Bounds on the spin states of a ligand-bridged chain of ions of spin 1, 1/2 and 1

The cluster has seven orbitals and nine electrons, with model parameters in eV:
- ions A and C: orbitals d₁ and d₂ at ε = −4.4; U = 5, J = 0.8
- ligands L and M: orbital p at ε = 0; no interaction
- ion B: orbital d₁ at ε = −1; U = 5
Each atom has Σ εᵢnᵢ + U Σ nᵢ↑nᵢ↓, plus Kanamori's (U − 5J/2)nᵢnⱼ − 2J Sᵢ·Sⱼ + J(c†ᵢ↑c†ᵢ↓cⱼ↓cⱼ↑ + h.c.) for each pair of its orbitals. The hopping −t Σσ (c†ᵢσ cⱼσ + h.c.) has t = 1 for A(d₁)–L(p), B(d₁)–L(p), B(d₁)–M(p) and C(d₁)–M(p).

E(S) is this finite model's lowest energy with total spin S, measured from −13.4 eV, the rounded minimum without hopping. Which spin is lowest, and how much of the Hilbert space does a proof need?

Bounds are rounded outwards (lower ones down, upper ones up, after a tiny safety margin that can shift even round values). Differences and percentages come from the printed numbers.

Write n(s) for an atom with n electrons and spin s. The atomic multiplets used below are
- A and C: 1(1/2) at −4.4; 2(1) at −6.2; 2(0) at −4.6; 3(1/2) at −2.2
- L and M: 0 for any filling
- B: 0(0) at 0; 1(1/2) at −1; 2(0) at 3

Sort the states of spin S into classes by the multiplet on each atom, merging classes that differ by a symmetry of the bond pattern. If a state's parts have lengths xₖ, then ⟨H⟩ ≥ Σ fₖxₖ² − 2Σ τₖₗxₖxₗ, where fₖ is class k's atomic energy and τₖₗ, for l < k, is the norm of the hopping between two classes. So this comparison matrix's lowest eigenvalue bounds E(S) from below. H also conserves the parity of the electron count in each of {A(d₁), L(p), B(d₁), M(p), C(d₁)}, A(d₂) and C(d₂), so each parity sector can have its own matrix, and E(S) is at least the least of their bounds. Numerically a lowest state lies in (odd, odd, odd) for S = 1/2, 3/2 and 5/2. There the matrix has 28 classes for S = 1/2, 22 classes for S = 3/2 and six classes for S = 5/2, of which the table lists the main ones.

class | A L B M C | f | τ to earlier rows, S = 1/2 | τ to earlier rows, S = 3/2 | τ to earlier rows, S = 5/2 | x² at the bound, S = 3/2 | true weight
1 | 2(1) 2(0) 1(1/2) 2(0) 2(1) | 0 | – | – | – | 0.706 | 0.780
2 | 2(1) 2(0) 1(1/2) 2(0) 2(0) | 1.6 | – | – | no such state | 0.033 | 0.0005
3 | 2(1) 2(0) 2(0) 1(1/2) 2(1) | 4 | 1.41 to 1 | 1.41 to 1 | 1.41 to 1 | 0.084 | 0.089
4 | 3(1/2) 1(1/2) 1(1/2) 2(0) 2(1) | 4 | 1.41 to 1, 1.00 to 2 | 1.41 to 1, 1.00 to 2 | 1.41 to 1 | 0.131 | 0.102
5 | 3(1/2) 2(0) 1(1/2) 1(1/2) 2(1) | 4 | – | – | – | 0.003 | 0.002
6 | 3(1/2) 2(0) 0(0) 2(0) 2(1) | 5 | 1.41 to 4, 1.41 to 5 | 1.41 to 4, 1.41 to 5 | no such state | 0.010 | 0.006
7 | 2(1) 1(1/2) 2(0) 2(0) 2(0) | 5.6 | 1.00 to 2 | 1.00 to 2 | no such state | 0.002 | 0.00002
8 | 2(1) 2(0) 2(0) 1(1/2) 2(0) | 5.6 | 1.00 to 2 | 1.00 to 2 | no such state | 0.002 | 0.0004
9 | 3(1/2) 1(1/2) 1(1/2) 2(0) 2(0) | 5.6 | 1.00 to 2 | 1.00 to 2 | no such state | 0.001 | 0.00003
10 | 2(1) 2(0) 2(0) 2(0) 1(1/2) | 5.8 | 1.22 to 3, 0.707 to 8 | 1.22 to 3, 0.707 to 8 | no such state | 0.003 | 0.003
11 | 3(1/2) 0(0) 2(0) 2(0) 2(1) | 8 | 1.22 to 3, 1.41 to 4, 0.707 to 8 | 1.22 to 3, 1.41 to 4, 0.707 to 8 | no such state | 0.010 | 0.007
12 | 3(1/2) 1(1/2) 1(1/2) 1(1/2) 3(1/2) | 8 | 1.41 to 4, 1.41 to 9 | 1.41 to 4, 1.00 to 9 | 1.41 to 4 | 0.005 | 0.003
13 | 3(1/2) 1(1/2) 2(0) 1(1/2) 2(1) | 8 | 1.00 to 3, 1.00 to 4, 1.00 to 5, 1.00 to 7 | 1.00 to 3, 1.00 to 4, 1.00 to 5, 1.00 to 7 | 1.00 to 3, 1.00 to 4, 1.00 to 5 | 0.008 | 0.006
14 | 3(1/2) 1(1/2) 2(0) 0(0) 3(1/2) | 12 | 1.00 to 11, 1.73 to 12, 1.22 to 13 | 1.00 to 11, 1.73 to 12, 1.22 to 13 | no such state | 0.0007 | 0.0005
the rest | … | … | … | … | … | 0.001 | 0.0008

With their entries unrounded, the whole matrices' lowest eigenvalues are at least −1.103, −1.095 and −0.882. Next, keep all states below a cut in f. Alone they give an upper bound. Keeping their coupling to the rest, whose own block is replaced by floors from its comparison matrix, gives a lower bound. For S = 3/2 the cuts keep 2, 6, 76, 164 and 220 of 224 states. The last row is a verified diagonalization, and the others took 1.7 s in all.

method | E(1/2) | E(3/2) | E(5/2)
classes by charge alone | ≥ −1.523 | ≥ −1.309 | ≥ −0.882
classes by multiplet | ≥ −1.191 | ≥ −1.172 | ≥ −0.882
classes by multiplet and parity | ≥ −1.103 | ≥ −1.095 | ≥ −0.882
cut at 1 eV | [−1.103, 0.001] | [−1.095, 0.001] | [−0.882, 0.001]
cut at 3 eV | [−1.103, 0.001] | [−1.095, 0.001] | [−0.882, 0.001]
cut at 6 eV | [−1.075, −0.854] | [−1.037, −0.860] | [−0.882, −0.828]
cut at 10 eV | [−0.966, −0.960] | [−0.986, −0.979] | [−0.882, −0.881]
cut at 16 eV | [−0.966, −0.965] | [−0.986, −0.985] | [−0.882, −0.881]
all states | [−0.9651, −0.9650] | [−0.9854, −0.9853] | [−0.8819, −0.8818]

For S = 3/2 the multiplet bound in the sector shown misses the last row's upper end by 0.1097 eV, or 11% of |E(3/2)|, which measures the gain from hopping. Making the true state's couplings between classes all negative changes nothing, so the slack comes from its parts not attaining the norms and floors. The ground state is a quartet, and the doublet is 20.2 to 20.4 meV higher. Given its upper bound, the rows down to the cut at 10 eV already exclude the other spins shown. Comparing the bounds by multiplet and parity with each other would wrongly favour S = 1/2.

With every hopping scaled, the bound by multiplet and parity and a numerical eigenvector give these brackets.

factor | E(1/2) | E(3/2) | E(5/2) | width/|E(3/2)|
0.25 | [−0.06295, −0.06231] | [−0.06295, −0.06242] | [−0.06191, −0.06190] | 0.85%
0.5 | [−0.2571, −0.2472] | [−0.2570, −0.2488] | [−0.24101, −0.24100] | 3.3%
1.5 | [−2.619, −2.112] | [−2.541, −2.185] | [−1.77872, −1.77871] | 16%
2 | [−4.622, −3.637] | [−4.396, −3.773] | [−2.82843, −2.82842] | 17%